Four spinless fermions in a quartic double well, in one dimension

Four spinless fermions (ħ = m = 1) move in the continuum on the whole line, in the potential v(x) = 0.02x⁴ − 0.08x² + 0.05x. They have the softened dipolar repulsion w(r) = 2/(r² + 1)^(3/2). E is the lowest level, and E′ the second level.

Bounds, including those on v, orbital energies and Onsager's cost, are rounded outwards (lower ones down, upper ones up); a tiny safety margin can shift even round values. Gaps come from the printed numbers.

Cutting the line at ±6 with Neumann conditions can only lower E, and v ≥ 22.739 outside. With one, two, three or four particles out there, their repulsion dropped and the rest bounded as below, the energy is at least 2.102 + 22.739 = 24.841, 0.655 + 2 × 22.739 = 46.133, 0.072 + 3 × 22.739 = 68.289 or 4 × 22.739 = 90.956. So a lower bound for |x| < 6 holds on the whole line, up to 24.841.

Inside the cuts, orbitals 1 to 7 have energies of at least 0.072, 0.420, 0.967, 1.610, 2.334, 3.123, 3.970. Dropping w gives E ≥ 0.072 + 0.420 + 0.967 + 1.610 = 3.069.

Onsager: w is positive definite, so the four particles with countercharges 0.8, 0.8, 0.9 and 0.8 at −2.5, −1, 0.75 and 2.5 have energy ≥ 0, self-terms included. In place of their repulsion, v gains 0.8w(|x + 2.5|) + 0.8w(|x + 1|) + 0.9w(|x − 0.75|) + 0.8w(|x − 2.5|), at a cost of ½(4 + 0.8² + 0.8² + 0.9² + 0.8²)w(0) + 0.64w(1.5) + 1.44w(1.75) + 0.72w(3.25) + 0.64w(3.5) + 0.64w(5) ≤ 7.374. The new levels inside the cuts give E ≥ 1.935 + 2.209 + 2.645 + 3.244 − 7.374 = 2.659, worse than dropping w.

A preliminary trial state gives E ≤ 4.51. Bazley's inequality w ≥ P[P(w + c)⁻¹P]⁻¹P − c holds for any projection P and shift c > 0. If P keeps the orbital products with energy under the cutoff 4.51 + 6c, all others stay at or above 4.51, and a finite matrix gives the bound. Projected singly, the pairs in the orbitals (1,2,3,4), even or odd under exchange, would trade means for harmonic means:
pair | number | ⟨w⟩ | 1/⟨1/(w + 0.2)⟩ − 0.2
(1,2) odd | 1 | 0.554 − 0.357 ≈ 0.197 | 0.123
(1,3) odd | 1 | 0.525 − 0.250 ≈ 0.275 | 0.171
(1,4) odd | 1 | 0.474 − 0.165 ≈ 0.309 | 0.179
(2,3) odd | 1 | 0.518 − 0.267 ≈ 0.251 | 0.117
(2,4) odd | 1 | 0.485 − 0.197 ≈ 0.288 | 0.142
(3,4) odd | 1 | 0.484 − 0.239 ≈ 0.245 | 0.097
First order is about 3.069 + 0.197 + 0.275 + 0.309 + 0.251 + 0.288 + 0.245 ≈ 4.634. The cutoff 5.71 keeps eight states and gives 4.293. The best trial state's main configurations in the first eight orbitals have these uncertified weights.
orbitals | energy | in that matrix's lowest state | in the best trial state
(1,2,3,4) | 0.072 + 0.420 + 0.967 + 1.610 = 3.069 | 0.9619 | 0.9295
(1,2,4,5) | 0.072 + 0.420 + 1.610 + 2.334 = 4.436 | 0.0265 | 0.0450
(1,2,3,6) | 0.072 + 0.420 + 0.967 + 3.123 = 4.582 | 0.0107 | 0.0177
(1,4,5,6) | 0.072 + 1.610 + 2.334 + 3.123 = 7.139 | left out | 0.0015
(1,3,4,6) | 0.072 + 0.967 + 1.610 + 3.123 = 5.772 | left out | 0.0012
(1,3,5,7) | 0.072 + 0.967 + 2.334 + 3.970 = 7.343 | left out | 0.0006
(1,2,3,5) | 0.072 + 0.420 + 0.967 + 2.334 = 3.793 | 0.0005 | 0.0006
all others | – | 0.0004 | 0.0039

Rayleigh–Ritz with walls at ±6 gives upper bounds, and gaps are relative to w's effect, 1.43.
c | cutoff | Neumann states | lower | upper | gap | time
0.2 | 5.71 | 8 | 4.29 | 4.54 | 17% | 40 ms
0.5 | 7.51 | 23 | 4.435 | 4.515 | 5.6% | 40 ms
1 | 10.51 | 77 | 4.483 | 4.505 | 1.5% | 60 ms
2 | 16.51 | 350 | 4.4985 | 4.5008 | 0.16% | 0.19 s
3 | 22.51 | 952 | 4.50000 | 4.50044 | 0.031% | 0.68 s
So 4.50000 ≤ E ≤ 4.50044. The trial state has ⟨Σw⟩ ≈ 1.31 and largest natural occupations 0.999, 0.999, 0.996, 0.995.

The same method encloses the other states.
state | bound without w (inside the cuts) | main orbitals and weight | lower | upper | minus E
second level | 3.793 | (1,2,3,5), 92% | 5.28795 | 5.28843 | [0.78751, 0.78843]
third level | 4.436 | (1,2,4,5), 82% | 5.96267 | 5.96323 | [1.46223, 1.46323]

Other repulsions give:
w | E | E′ − E
0.2/(r² + 1)^(3/2) | [3.22600, 3.22609] | [0.73041, 0.73061]
0.5/(r² + 1)^(3/2) | [3.45268, 3.45308] | [0.74054, 0.74137]
1/(r² + 1)^(3/2) | [3.8165, 3.8177] | [0.7563, 0.7587]
3/(r² + 1)^(3/2) | [5.1286, 5.1313] | [0.8125, 0.8181]